First hole band in a continuum model of WSe₂/WS₂ at 3°

Take a moiré period of 5.0 nm and a mass of 0.43 mₑ, rounded so that a wave p = (h, j), in reciprocal vectors 60° apart, costs 187|p|² = 187(h² + hj + j²) meV. Summing over g = (1, 0), (−1, 1), (0, −1), and with illustrative couplings, one valley's holes see −10 Σ cos(g·r + 55°). K is (1/3, 1/3). With bands E₁(k) ≤ E₂(k) ≤ …, bound the first one's width W and the gap Δ = min E₂ − max E₁.

Bounds not marked as approximate are rounded outwards (lower ones down, upper ones up), scaled squared distances up and margins down. Percentages and bounds on W and Δ come from the printed numbers.

The potential is at least −17.3, so H ≥ 187|p|² − 17.3. Using that on the waves beyond a cutoff, in the Schur complement, gives a lower matrix to set against Ritz's. At Γ and ±K, combine each wave with its turns by 120°, which takes (1, 0) to (−1, 1), and by 240°, weighted by 1, ωᵐ and ω²ᵐ, with ω = exp(2πi/3). H conserves this rotation index m, and the waves with |p|² ≤ 1/3 give these small matrices:

k | m | diagonal entry | lowest level ≤ | with more waves
Γ | 0 | 0 | 0 | [−0.8, −0.7]
Γ | 1 | – | – | [181.8, 181.9]
Γ | 2 | – | – | [181.8, 181.9]
K | 0 | 187/3 − 10 cos 55° ≈ 56.60 | 56.6 | [56.2, 56.3]
K | 1 | 187/3 − 10 cos 175° ≈ 72.30 | 72.3 | [71.6, 71.7]
K | 2 | 187/3 − 10 cos 295° ≈ 58.11 | 58.2 | [57.8, 57.9]

Time reversal gives −K the levels of K, with m = 1 and 2 exchanged. In the whole zone |k| ≤ 1/√3, and one lower matrix serves for all levels below 178 if the omitted waves lie higher:

waves | omitted waves at least | upper − lower for E₁ and E₂ at the corners
13 | 187(√4 − 1/√3)² − 17.3 ≈ 361 | up to about 0.14
19 | 187(√7 − 1/√3)² − 17.3 ≈ 783 | up to about 6.6×10⁻⁵

The symmetry k → −k, the rotations and a mirror with complex conjugation leave 1/12 of the zone, a triangle with corners Γ = (0, 0), M = (1/2, 0) and K = (1/3, 1/3). Cut it into cells, and let μ ≤ E₁ be the lower matrix's least eigenvalue. For any point c, μ − 187|k − c|² is concave in k, so its least value at the corners bounds the whole cell. With rounded entries, four triangles give E₁ ≥ −0.9:

corners | μ there | c | 187 × squared distance to c | least difference
Γ, (1/4, 0), (1/12, 1/12) | −0.8, 10.8, 3.1 | Γ | 0, 11.7, 3.9 | −0.9
(1/12, 1/12), (1/4, 0), (1/6, 1/6) | 3.1, 10.8, 14.6 | (1/12, 1/12) | 0, 3.9, 3.9 | 3.1
(1/6, 1/6), M, K | 14.6, 41.4, 56.2 | (1/6, 1/6) | 0, 15.6, 15.6 | 14.6
(1/4, 0), M, (1/6, 1/6) | 10.8, 41.4, 14.6 | (1/4, 0) | 0, 11.7, 3.9 | 10.7

From above, freeze each cell's lowest state at its centre. Its energy is convex in k, so the corners prove E₁ ≤ 60.0:

corners | frozen state's energy there
Γ, M, (1/6, 1/6) | −0.5, 45.7, 14.7
(1/6, 1/6), (1/3, 1/12), (1/4, 1/4) | 14.8, 26.2, 33.9
(1/4, 1/4), (1/3, 1/12), K | 33.9, 26.4, 60.0
(1/3, 1/12), M, K | 27.5, 43.9, 59.2

E₂ is bounded from below like E₁, after adding to the lower matrix a large multiple of the projector on the centre's lowest state, which has rank one. Conversely, E₁ ≤ −0.76075 at Γ, E₁ ≥ 56.29958 at K and E₂ ≤ 50.44932 at M, so Δ ≤ −5.85026 and W ≥ 57.06033. The slack is the distance to that, as a share of it. Now bisect the worst cell repeatedly, each half keeping its parent's bound if that is better. Here the corner values and distances aren't rounded.

triangles, at most | min E₁ ≥ | max E₁ ≤ | min E₂ ≥ | W ≤ | slack | time
4 | −0.8 | 60.0 | 46.6 | 60.8 | 6.6% | 78 ms
16 | −0.77 | 57.02 | 49.72 | 57.79 | 1.3% | 0.2 s
64 | −0.76100 | 56.29964 | 50.44851 | 57.06064 | 0.00054% | 0.97 s

So 57.06033 ≤ W ≤ 57.06064 and −5.85113 ≤ Δ ≤ −5.85026 meV. The bands overlap in energy, so these bounds don't show that band 1 is separate.

As the amplitude varies from its 10 meV, these are the lowest state's m and the least margin by which it lies below the next:

amplitude | Γ | K | −K
2 | 0, by 185 | 0, by 0.30 | 0, by 0.30
6 | 0, by 181 | 0, by 0.93 | 0, by 0.93
20 | 0, by 169 | 0, by 3.3 | 0, by 3.3
60 | 0, by 146 | 0, by 11 | 0, by 11